Sums of squares for the gap of a 5-state chain with a matrix-product ground state

On an infinite chain with the states |0⟩, |1⟩, |2⟩, |3⟩, |4⟩, Ω has amplitudes ⋯A(s₁)A(s₂)⋯, where
A(0) = [[0,0,1], [1,0,0], [0,−1,0]]
A(1) = [[0,1,0], [0,0,−1], [−1,0,0]]
A(2) = [[1,0,0], [0,−1,0], [0,0,−1]]
A(3) = [[0,1,0], [0,0,1], [−1,0,0]]
A(4) = [[1,0,0], [0,1,0], [0,0,−1]]
In H = Σhᵢ, each h projects 2 adjacent sites on the kernel of their density matrix in Ω. Bound the bulk gap Δ.

All bounds are rounded outwards (lower ones down, upper ones up). The percentage width comes from the printed bounds.

The entries of A(s₁)A(s₂) give the 2-site states that occur in Ω:
(1,1): −|01⟩ − |03⟩ + |10⟩ + |22⟩ + |24⟩ + |30⟩ + |42⟩ + |44⟩
(1,2): −|00⟩ − |12⟩ + |14⟩ + |21⟩ + |23⟩ − |32⟩ + |34⟩ + |41⟩ + |43⟩
(1,3): −|02⟩ − |04⟩ − |11⟩ + |13⟩ + |20⟩ − |31⟩ + |33⟩ + |40⟩
(2,1): |02⟩ + |04⟩ + |11⟩ + |13⟩ − |20⟩ − |31⟩ − |33⟩ + |40⟩
(2,2): |01⟩ + |03⟩ + |10⟩ + |22⟩ − |24⟩ − |30⟩ − |42⟩ + |44⟩
(2,3): |00⟩ + |12⟩ + |14⟩ + |21⟩ − |23⟩ − |32⟩ − |34⟩ − |41⟩ + |43⟩
(3,1): −|00⟩ − |12⟩ − |14⟩ + |21⟩ + |23⟩ − |32⟩ − |34⟩ + |41⟩ + |43⟩
(3,2): |02⟩ − |04⟩ − |11⟩ − |13⟩ + |20⟩ − |31⟩ − |33⟩ + |40⟩
(3,3): |01⟩ − |03⟩ − |10⟩ + |22⟩ + |24⟩ − |30⟩ + |42⟩ + |44⟩
They span 9 of 25 dimensions. Products of length 2 span all 3×3 matrices and 3 sites have exactly 9 zero-energy states. So on any longer stretch those differ only by their end indices, and Ω is the infinite chain's only one. The range of h, split into the parts P that it does not mix, is the orthogonal complement, spanned by these orthogonal vectors (squared norms in brackets):
P₁: φ₁ = |00⟩ − |12⟩ (2); φ₂ = |21⟩ + |32⟩ (2); φ₃ = |23⟩ − |41⟩ (2); φ₄ = |00⟩ + |12⟩ + |23⟩ + |41⟩ (4); φ₅ = |21⟩ − |32⟩ − 2|43⟩ (6); φ₆ = 3|00⟩ + 3|12⟩ − 12|14⟩ + 4|21⟩ − 3|23⟩ − 4|32⟩ + 12|34⟩ − 3|41⟩ + 4|43⟩ (372)
P₂: φ₇ = |01⟩ + |30⟩ (2); φ₈ = |03⟩ + |24⟩ (2); φ₉ = |22⟩ − |44⟩ (2); φ₁₀ = |03⟩ − |24⟩ + 2|42⟩ (6); φ₁₁ = 3|01⟩ − 2|03⟩ + 6|10⟩ − 3|22⟩ + 2|24⟩ − 3|30⟩ + 2|42⟩ − 3|44⟩ (84)
P₃: φ₁₂ = |02⟩ + |33⟩ (2); φ₁₃ = |04⟩ − |11⟩ (2); φ₁₄ = |31⟩ + |40⟩ (2); φ₁₅ = |04⟩ + |11⟩ + 2|20⟩ (6); φ₁₆ = 3|02⟩ − 2|04⟩ − 2|11⟩ + 6|13⟩ + 2|20⟩ + 3|31⟩ − 3|33⟩ − 3|40⟩ (84)

The transfer map E(X) = ΣA(s)XA(s)ᵀ is [[2,2,1], [1,2,2], [2,1,2]] on X₁₁,X₂₂,X₃₃ and [[0,0,1], [−1,0,0], [−2,−1,−2]] on X₁₂,X₂₃,X₃₁ (likewise transposed). From (x − 5)(x² − x + 1)(x³ + 2x² + 2x − 1)² = 0 its top eigenvalue is λ = 5, with left eigenvector L = diag(1, 1, 1) and right R = diag(1, 1, 1). The next in modulus is 1.683e^(±0.75πi), so the correlation length is 0.918.

Upper bound. Superpose, with phases zˣ = e^(ikx), the states in which site x has B in place of A, where B(0) = e₁₂ + e₂₃, B(1) = −e₂₂ − 2e₃₃, B(2) = 2e₁₃, B(3) = −2e₃₃, B(4) = 2e₁₃ in matrix units eᵢⱼ. A term of H feels only the copies with B under it, and each φ with N ≠ 0 contributes:
φ | N = ⟨φ|BA + zAB⟩ | tr(N†LNR)/‖φ‖²
φ₁ | e₁₁ + (−2+z)e₂₂ + (−2+z)e₃₃ | 11/2 − 4 cos k
φ₂ | −2e₁₁ + ze₂₂ + 2e₃₃ | 9/2
φ₃ | ze₂₂ | 1/2
φ₄ | −3e₁₁ + (2+z)e₃₃ | 7/2 + cos k
φ₅ | 2e₁₁ + ze₂₂ − 2e₃₃ | 3/2
φ₆ | −e₁₁ + (12+10z)e₂₂ + (−2+3z)e₃₃ | 43/62 + (19/31) cos k
φ₇ | (−1−z)e₁₃ − e₂₁ + 2e₃₂ | 7/2 + cos k
φ₈ | −e₁₃ − e₂₁ | 1
φ₁₀ | −e₁₃ − e₂₁ | 1/3
φ₁₁ | (−1−3z)e₁₃ − 7e₂₁ + 6e₃₂ | 95/84 + (1/14) cos k
φ₁₂ | −e₁₂ − e₂₃ + 2e₃₁ | 3
φ₁₃ | (1+z)e₁₂ − 2e₂₃ − 2e₃₁ | 5 + cos k
φ₁₄ | −2e₁₂ − ze₂₃ + 2e₃₁ | 9/2
φ₁₅ | (−3+z)e₁₂ + 2ze₂₃ + 2e₃₁ | 3 − cos k
φ₁₆ | (−3−2z)e₁₂ + (−9+5z)e₂₃ + 8e₃₁ | 61/28 − (13/14) cos k
The sum 17289/434 − (487/217) cos k, over λ²tr(LR) = 75, is the energy per site: 2609/4650 at k = π. Copies 0,1,2,3 sites apart overlap by 19/15, −3/5, 6/25, −16/375, and the Fourier sum of all overlaps is the squared norm per site, 644/215. So Δ ≤ 0.188. The single mode Σₓe^(ikx)(Oₓ − ⟨O⟩)Ω with O = |3⟩⟨2| and k = π gives 0.860. Optimizing B on 1, 2, 3 sites (36, 180, 900 parameters, 9 s) gives Δ ≤ 0.162, 0.145, 0.144 at k = 11π/12.

Lower bounds. Let εₘ be the least nonzero level of m consecutive terms with open ends. Terms more than 1 apart commute, so their products are ≥ 0, and ‖h‖ ≤ 1. Squaring the block and adding its translates, as Knabe did, then gives Δ ≥ (mεₘ − 1)/(m − 1), which no length below makes positive. More flexibly, a semidefinite program makes Σᵢⱼhᵢhⱼ/(m − |i − j|) − γΣhᵢ/m + Y⊗1 − 1⊗Y ≥ 0 on the block, where Y acts on the excited states of m − 1 terms, within each class of strings that they connect. Over all translates Y cancels and only distant products are missing, so H² ≥ γH and Δ ≥ γ.
m | largest matrix | εₘ ≥ | unknowns in Y | γ | seconds
2 | 42 | 0.0950 | 51 | fails (≈ −0.31) | 0.07
3 | 209 | 0.1177 | 2301 | 0.114 | 7

What mattered at m = 3. Each version of that inequality is limited by a worst block state (uncertified), whose products at distance 0, 1, … add up to about the best γ, in units of its energy. With Y = 0 it has 20, 52, 28% of its energy on successive terms, whereas Y forces equal shares.
version | % of its energy in the leading parts of h | products by distance | γ
Y = 0 | P₁: 46, P₃: 34, P₂: 20 | 1.000, −1.337, 0.052 | none
no products beyond distance 1 | P₁: 39, P₃: 34, P₂: 27 | 1.000, −1.073 | none
full | P₁: 40, P₃: 34, P₂: 26 | 1.000, −0.953, 0.068 | 0.114
The best trial state puts 38, 22, 40% of its energy in P₁, P₂, P₃.

So 0.114 ≤ Δ ≤ 0.144, a width of 21% of the upper bound. A ring of 6 sites has gap 0.143 (uncertified).